Where Temple's bound loses for ¹A₁, ³A₁ and ³B₂ in LiHeH₂⁵⁺ (triangle with a tail, R = 1.25 bohr)

Two electrons move in the continuum around fixed nuclei: H(1), H(2) and He form an equilateral triangle of side R, and Li is a distance R beyond He, on the line from the triangle's centre, where R = 1.25. In atomic units Ĥ = h₁ + h₂ + 1/r₁₂, with h = −∇²/2 − 1/r_H(1) − 1/r_H(2) − 2/r_He − 3/r_Li. Energies omit the nuclear repulsion, 1/1.25 + 2·2/1.25 + 6/1.25 + 2·3/2.4148 ≈ 11.285. The point group is C2v, with H(1) at (0, 0.63, −1.31), H(2) at (0, −0.63, −1.31), He at (0, 0, −0.23) and Li at (0, 0, 1.02). In each of the sectors ¹A₁ (totally symmetric), ³A₁ and ³B₂ (transforming like y), the levels are E₀ ≤ E₁ ≤ …, with each multiplet counted once. How is a trial function's residual spread over kinetic energy, and what does weighting it gain?

Bounds are rounded outwards (lower ones and ρ down, upper ones up), and gaps and percentages come from the printed numbers. Gaps, w and w·m are rounded up, and shares of ‖r‖² down.

Certified lower bounds on the levels of h include −7.079 (1a₁), −5.566 (2a₁), −3.594 (3a₁), −3.501 (1b₂), −2.766 (4a₁) and −2.736 (2b₂). Their sums bound the levels of Ĥ, as the repulsion is positive. Bazley's projection, 1/r₁₂ ≥ (Q r₁₂ Q)⁻¹ with Q spanned by the pairs of 34 orbitals, restores part of it:

sector | some low configurations without repulsion | Bazley's E₀ ≥ | Bazley's E₁ ≥
¹A₁ | (1a₁)² −14.158, 1a₁ 2a₁ −12.645, (2a₁)² −11.132 | −12.794 | −11.568
³A₁ | 1a₁ 2a₁ −12.645, 1a₁ 3a₁ −10.673, 1a₁ 4a₁ −9.845 | −11.931 | −10.131
³B₂ | 1a₁ 1b₂ −10.580, 1a₁ 2b₂ −9.815, 2a₁ 1b₂ −9.067 | −9.946 | −9.224

For a normalized ψ of K symmetrized correlated Gaussians, λ = ⟨Ĥ⟩ is an upper bound and r = (Ĥ − λ)ψ is the residual. If λ < ρ ≤ E₁, then (Ĥ − E₀)(Ĥ − ρ) ≥ 0, which gives Temple's E₀ ≥ λ − ‖r‖²/(ρ − λ). Even with half its kinetic energy, h is certified to stay above −13.1. So with T the electrons' kinetic energy and any s > 0, Ĥ + c ≥ (T + s)/2 for c = 26.2 + s/2. Dividing the product by Ĥ + c discounts the residual's short wavelengths, and gives the weighted bound E₀ ≥ λ − μ(ρ + c)/(ρ − λ) for a certified μ ≥ 2⟨r|(T + s)⁻¹|r⟩. Both norms are rounded up far enough to cover the rounding of λ.

Both norms come from m(t) = ⟨r|exp(−tT)|r⟩, in which kinetic energies above about 1/t are damped: ‖r‖² = m(0), and μ must be at least 2∫exp(−st)m(t)dt over t > 0. That integrand is convex, so trapezoids overestimate it, and any μ ≥ Σ w·m will do. The weight w is exp(−st) times the lengths of the intervals beside t, with 2/s for the unbounded one. Each sector's first table has m for several bases, and that sum for the largest, all rounded up. Its second compares some smaller bases' gaps with their error, estimated by the height δ of their λ above the best one.

¹A₁ has ρ = −11.568, s = 5 and c = 28.7:

t | m, K = 16 | m, K = 64 | m, K = 256 | w | w·m
0 | 9.96 | 2.10 | 0.384 | 1.00×10⁻⁶ | 3.84×10⁻⁷
1×10⁻⁶ | not computed | not computed | 0.0302 | 5.00×10⁻⁶ | 1.51×10⁻⁷
5×10⁻⁶ | not computed | not computed | 0.00908 | 1.90×10⁻⁵ | 1.73×10⁻⁷
2×10⁻⁵ | not computed | 0.344 | 0.00330 | 9.50×10⁻⁵ | 3.14×10⁻⁷
0.0001 | 3.96 | 0.125 | 0.00103 | 0.000480 | 4.95×10⁻⁷
0.0005 | 1.74 | 0.0406 | 0.000305 | 0.00190 | 5.80×10⁻⁷
0.002 | 0.713 | 0.0136 | 0.000106 | 0.00941 | 9.98×10⁻⁷
0.01 | 0.196 | 0.00337 | 2.73×10⁻⁵ | 0.0457 | 1.25×10⁻⁶
0.05 | 0.0398 | 0.000610 | 4.57×10⁻⁶ | 0.148 | 6.77×10⁻⁷
0.2 | 0.00555 | 7.57×10⁻⁵ | 6.12×10⁻⁷ | 0.203 | 1.25×10⁻⁷

The sum is at most 5.15×10⁻⁶. With μ = 5.15×10⁻⁶ and λ = −12.7050689 the gap is 5.15×10⁻⁶·17.132/1.1370689 ≤ 0.0000776, against Temple's 0.384/1.1370689 ≤ 0.338. So E₀ ∈ [−12.7051465, −12.7050689].

K | λ | δ | ‖r‖² | μ | Temple gap/δ | weighted gap/δ
4 | −12.485 | 0.220 | 27.2 | 0.367 | 135 | 31
8 | −12.644 | 0.0611 | 19.4 | 0.128 | 295 | 33
16 | −12.691 | 0.0141 | 9.96 | 0.0290 | 629 | 31
32 | −12.7026 | 0.00247 | 5.83 | 0.00597 | 2080 | 36
64 | −12.70483 | 0.000239 | 2.10 | 0.000599 | 7729 | 38

³A₁ has ρ = −10.131, s = 5 and c = 28.7:

t | m, K = 16 | m, K = 64 | m, K = 256 | w | w·m
0 | 8.92 | 1.98 | 0.299 | 1.00×10⁻⁶ | 2.99×10⁻⁷
1×10⁻⁶ | not computed | not computed | 0.0198 | 5.00×10⁻⁶ | 9.90×10⁻⁸
5×10⁻⁶ | not computed | not computed | 0.00722 | 1.90×10⁻⁵ | 1.38×10⁻⁷
2×10⁻⁵ | not computed | 0.269 | 0.00268 | 9.50×10⁻⁵ | 2.55×10⁻⁷
0.0001 | 3.39 | 0.0803 | 0.000872 | 0.000480 | 4.19×10⁻⁷
0.0005 | 1.36 | 0.0239 | 0.000287 | 0.00190 | 5.46×10⁻⁷
0.002 | 0.536 | 0.00839 | 0.000106 | 0.00941 | 9.98×10⁻⁷
0.01 | 0.156 | 0.00248 | 2.82×10⁻⁵ | 0.0457 | 1.29×10⁻⁶
0.05 | 0.0283 | 0.000452 | 4.68×10⁻⁶ | 0.148 | 6.93×10⁻⁷
0.2 | 0.00393 | 4.91×10⁻⁵ | 5.82×10⁻⁷ | 0.203 | 1.19×10⁻⁷

The sum is at most 4.86×10⁻⁶. With μ = 4.86×10⁻⁶ and λ = −11.9124899 the gap is 4.86×10⁻⁶·18.569/1.7814899 ≤ 0.0000507, against Temple's 0.299/1.7814899 ≤ 0.168. So E₀ ∈ [−11.9125406, −11.9124899].

K | λ | δ | ‖r‖² | μ | Temple gap/δ | weighted gap/δ
4 | −11.774 | 0.138 | 22.1 | 0.218 | 97 | 18
8 | −11.867 | 0.0455 | 14.3 | 0.0765 | 181 | 18
16 | −11.901 | 0.0115 | 8.92 | 0.0223 | 438 | 20
32 | −11.9108 | 0.00169 | 4.24 | 0.00401 | 1410 | 25
64 | −11.91232 | 0.000170 | 1.98 | 0.000419 | 6538 | 26

³B₂ has ρ = −9.224, s = 5 and c = 28.7:

t | m, K = 16 | m, K = 64 | m, K = 256 | w | w·m
0 | 7.23 | 1.54 | 0.514 | 2.00×10⁻⁵ | 1.03×10⁻⁵
2×10⁻⁵ | not computed | 0.296 | 0.0154 | 0.000100 | 1.54×10⁻⁶
0.0001 | not computed | 0.141 | 0.00653 | 0.000480 | 3.14×10⁻⁶
0.0005 | 1.27 | 0.0452 | 0.00277 | 0.00190 | 5.27×10⁻⁶
0.002 | 0.618 | 0.0163 | 0.00130 | 0.00941 | 1.23×10⁻⁵
0.01 | 0.193 | 0.00519 | 0.000457 | 0.0457 | 2.09×10⁻⁵
0.05 | 0.0420 | 0.00113 | 0.000101 | 0.148 | 1.50×10⁻⁵
0.2 | 0.00705 | 0.000162 | 1.19×10⁻⁵ | 0.203 | 2.42×10⁻⁶

The sum is at most 7.09×10⁻⁵. With μ = 7.09×10⁻⁵ and λ = −9.93090 the gap is 7.09×10⁻⁵·19.476/0.70690 ≤ 0.00196, against Temple's 0.514/0.70690 ≤ 0.728. So E₀ ∈ [−9.93286, −9.93090].

K | λ | δ | ‖r‖² | μ | Temple gap/δ | weighted gap/δ
2 | −9.601 | 0.330 | 22.8 | 0.413 | 183 | 65
4 | −9.759 | 0.172 | 16.4 | 0.181 | 178 | 38
8 | −9.870 | 0.0609 | 11.9 | 0.0833 | 302 | 41
16 | −9.916 | 0.0149 | 7.23 | 0.0284 | 701 | 54

At most 2.72 m(t) of ‖r‖² can lie at kinetic energies T < 1/t, so the rest lies higher. That share is shown for the largest basis, using a lower bound on its ‖r‖². The table also gives the factors by which the error and the two norms fall as K grows, and the enclosure's width relative to the ionization energy (the ion's ground energy, from a separate trial function, less this level's upper bound: −7.075 + 12.705 = 5.630 for ¹A₁, −7.075 + 11.912 = 4.837 for ³A₁, −7.075 + 9.930 = 2.855 for ³B₂).

sector | share of ‖r‖² | K | δ falls by | μ by | ‖r‖² by | width | seconds for the largest basis
¹A₁ | 1 − 2.72·0.0302/0.382 ≥ 78% at T > 1000000 | 16 → 64 | 59 | 48 | 4.7 | 0.0014% | 83
³A₁ | 1 − 2.72·0.0198/0.298 ≥ 81% at T > 1000000 | 16 → 64 | 68 | 53 | 4.5 | 0.0010% | 80
³B₂ | 1 − 2.72·0.0154/0.513 ≥ 91% at T > 50000 | 4 → 16 | 12 | 6.4 | 2.3 | 0.069% | 61